Boundary terms in a cluster bound for the Hubbard model on the face-centred cubic lattice at n = 1

Spin-½ electrons move on an infinite three-dimensional lattice. The bond vectors, in the lattice basis, are (1,0,0), (0,1,0), (0,0,1), (1,0,−1), (1,−1,0), (0,1,−1). Each site has twelve bonds.

  H = −Σ_bonds t T_ij + Σ_sites U d_i,

with T_ij = Σ_σ (c†_iσ c_jσ + h.c.), n_i = n_i↑ + n_i↓ and d_i = n_i↑ n_i↓. Here t = 1 and U = 6. There is n = 1 electron per site, and e is the ground-state energy per site.

Take the cluster 011 012 021 101 110 111, with sites numbered 1 to 6 in that order. Sites are named by position, so 100 is the site at (1,0,0). Which equalities between the means of equivalent operators raise its lower bound on e most, starting from equal weights?

Bounds are rounded outwards (lower ones down, upper ones up). Gaps and percentages come from the printed numbers.

Averaging a ground state over the lattice's symmetries keeps its energy and gives equivalent terms equal means. So if a cluster operator h has the same total coefficient, for each type of term, as one cell of H − μ Σ n_i, then e − μ = ⟨h⟩, which is at least the lowest level λ of h over all sectors of particle number and Sᶻ. Each bound has its own best μ, and a cluster's means refer to a mixture of the lowest states of h with the right density. The cluster has the bonds 12 13 14 15 16 23 26 36 45 46 56. Equal weights give
  h = −(6/11)(T_12 + T_13 + T_14 + T_15 + T_16 + T_23 + T_26 + T_36 + T_45 + T_46 + T_56) + (d_1 + d_2 + d_3 + d_4 + d_5 + d_6) − μ[(1/6)(n_1 + n_2 + n_3 + n_4 + n_5 + n_6)],
and e ≥ −3.0313 at μ ≈ 5.32. The largest sector has 400 states. Some of the means that should agree are (uncertified)
  d_1 0.148, d_2 0.170;
  T_12 0.679, T_16 0.017, T_23 0.948.

Upper bounds come from trial states. Uncorrelated sites, filled at random so as to minimize just the on-site terms, have energy 0. A Hartree–Fock state in a tripled cell (local spins up to 0.16, hardly any net spin) gives e ≤ −1.1236. Separate rods holding 13/24 of the bonds, in matrix-product states of bond dimension 50, give e ≤ −0.7306. A gap is the distance from a lower bound to −1.1236, relative to the energy 1.1236 gained over the uncorrelated sites.

If operators F and G are equivalent in the lattice, a multiple of F − G may be added to h, and the best one forces ⟨F⟩ = ⟨G⟩. Below, operators are averaged over the permutations generated by (4 5), (2 3), (2 4)(3 5) and (1 6). We write S_i for the spin at i, X_ij = Σ_σ (c†_iσ c_jσ + h.c.) n_i,−σ, Y_ij = Σ_σ (c†_iσ c_jσ + h.c.)(n_i,−σ − n_j,−σ)² and S_ij = ½ c†_i σ c_j + h.c. (σ being the Pauli matrices). For the five types of operator whose means disagree most, among simple ones on up to three orbitals, imposing just the most violated relation gives
  n_1 T_23 − n_2 T_16, with mean 0.942: e ≥ −2.9729;
  T_23 − T_16, with mean 0.931: e ≥ −2.9603;
  Y_23 − Y_16, with mean 0.615: e ≥ −2.9694;
  n_2 S_1·S_6 − n_2 S_1·S_3, with mean 0.305: e ≥ −2.9535;
  X_23 − X_16, with mean 0.287: e ≥ −2.9005.
Each step below makes such trials and keeps the best, reoptimizing all coefficients. An arrow is a translation, and ~ another symmetry.
step | F | G | their sites | ⟨F⟩, ⟨G⟩ before | both after | lower bound | its rise as a share of the starting gap
1 | X_23 | X_16 | 012 021 ~ 011 111 | 0.521, 0.234 | 0.399 | −2.9005 | 6.9%
2 | S_2·S_16 | S_2·S_13 | 012 011 111 ~ 012 011 021 | 0.049, −0.111 | −0.100 | −2.8833 | 0.9%
3 | n_1 n_2 n_3 | n_1 n_2 n_6 | 011 012 021 ~ 011 012 111 | 0.787, 0.583 | 0.796 | −2.8796 | 0.2%
4 | d_1 T_23 | d_2 T_16 | 011 012 021 ~ 012 011 111 | 0.089, 0.022 | 0.071 | −2.8455 | 1.8%
5 | X_23 | X_12 | 012 021 ~ 011 012 | 0.407, 0.317 | 0.331 | −2.8140 | 1.7%
6 | S_1·S_6 | S_2·S_3 | 011 111 ~ 012 021 | 0.044, −0.123 | −0.032 | −2.7619 | 2.7%
7 | n_1 d_6 | n_1 d_2 | 011 111 ~ 011 012 | 0.155, 0.113 | 0.141 | −2.7494 | 0.7%
8 | X_21 | X_12 | 012 011 ~ 011 012 | 0.366, 0.324 | 0.339 | −2.7353 | 0.7%
9 | S_1·S_26 | S_1·S_23 | 011 012 111 ~ 011 012 021 | −0.064, −0.118 | −0.069 | −2.7253 | 0.5%
10 | Y_12 | Y_16 | 011 012 ~ 011 111 | 0.405, 0.271 | 0.384 | −2.7131 | 0.6%
11 | n_1 n_2 | n_1 n_6 | 011 012 ~ 011 111 | 0.947, 0.916 | 0.924 | −2.7095 | 0.2%
12 | n_1 T_23 | n_1 T_26 | 011 012 021 ~ 011 012 111 | 0.669, 0.522 | 0.544 | −2.7007 | 0.5%
13 | n_2 d_1 | n_2 d_3 | 012 011 ~ 012 021 | 0.162, 0.153 | 0.161 | −2.6988 | 0.1%
14 | d_2 d_3 | d_1 d_6 | 012 021 ~ 011 111 | 0.027, 0.022 | 0.023 | −2.6972 | 0.1%
15 | n_2 T_13 | n_1 T_26 | 012 011 021 ~ 011 012 111 | 0.555, 0.538 | 0.543 | −2.6958 | 0.1%

At step 5 the largest mismatch, 0.102 between n_2 T_16 and n_1 T_26, would have gained 0.0057, against 0.0315 for the one kept. Steps 1, 2, 3, 4, 5, 6, 7, 8, 9, 10, 11, 12, 13, 14 and 15 bring in operators that h did not contain. Rounded to three decimals, the final certificate, at μ = 4.928, adds to h
  −0.123(X_23 − X_16) + 0.751(S_2·S_16 − S_2·S_13) + 0.284(n_1 n_2 n_3 − n_1 n_2 n_6) + 0.126(d_1 T_23 − d_2 T_16) + 0.962(X_23 − X_12) + 0.429(S_1·S_6 − S_2·S_3) + 0.703(n_1 d_6 − n_1 d_2) + 0.765(X_21 − X_12) + 0.594(S_1·S_26 − S_1·S_23) + 0.279(Y_12 − Y_16) + 0.337(n_1 n_2 − n_1 n_6) + 0.172(n_1 T_23 − n_1 T_26) + 0.787(n_2 d_1 − n_2 d_3) + 0.588(d_2 d_3 − d_1 d_6) + 0.153(n_2 T_13 − n_1 T_26).
With 0, 1, 2, … electrons the lowest levels are about 0.00, −2.91, −6.15, −7.11, −7.610, −7.624, −7.624, −7.624, −7.624, −7.605, −7.56, −5.85, −3.86. The proved minimum gives e ≥ −7.6243 + 4.928 = −2.6963. A separate certificate, not shown, has less rounded coefficients, and its own minimum over all particle numbers gives −2.6958.

Optimizing the weights of H's terms imposes 4 relations and gives −2.8313. Whole families, with P_ij = c†_i↑ c†_i↓ c_j↓ c_j↑ + h.c. and R_kij = c†_k↑ c†_k↓ (c_i↓ c_j↑ + c_j↓ c_i↑) + h.c., add to that:
family | more relations | lower bound | share of that gap closed
+ X_ij | 3 | −2.7389 | 5.4%
+ d_i d_j | 2 | −2.7770 | 3.2%
+ S_k·S_ij | 3 | −2.8003 | 1.8%
+ S_i·S_j | 2 | −2.8019 | 1.7%
+ n_k S_i·S_j | 3 | −2.8074 | 1.4%
+ Y_ij | 2 | −2.8081 | 1.4%
+ d_k S_i·S_j | 3 | −2.8106 | 1.2%
+ d_k T_ij | 3 | −2.8108 | 1.2%
+ n_i d_j | 3 | −2.8119 | 1.1%
+ P_ij | 2 | −2.8213 | 0.6%
+ n_k T_ij | 3 | −2.8217 | 0.6%
+ R_kij | 3 | −2.8277 | 0.2%
+ the families on up to two orbitals together | 16 | −2.7062 | 7.3%
+ the families on up to three orbitals together | 35 | −2.6876 | 8.4%
The first eight families' largest mismatches at the optimized weights are X_23 0.412 against X_12 0.328; d_1 d_2 0.018 against d_1 d_6 0.00001; S_1·S_23 0.035 against S_1·S_26 −0.094; S_1·S_6 −0.008 against S_1·S_2 −0.123; n_2 S_1·S_6 −0.008 against n_1 S_2·S_6 −0.127; Y_12 0.454 against Y_16 0.327; d_2 S_1·S_6 0.002 against d_2 S_1·S_3 −0.023; d_2 T_16 0.072 against d_2 T_13 0.039.
The families n_i n_j and n_k n_i n_j, with three relations in all, gain next to nothing alone and have no row. The last row took 1 s from a warm start, and the 15 chosen relations reach 98% of its gain over their starting point.

The gap 1.5640 of the best bound splits among the terms of H by the difference of their uncertified means:
term | coefficient per site | mean in the bound | in the best trial state | part of the gap
d_i | 6 | 0.18560 | 0.22549 | 0.239
T_ij | −6 | 0.63352 | 0.41277 | 1.325

Result: −2.6876 ≤ e ≤ −1.1236, a gap of 139%. The lower bound comes from adding the families on up to three orbitals together, by a separate certificate that is not shown.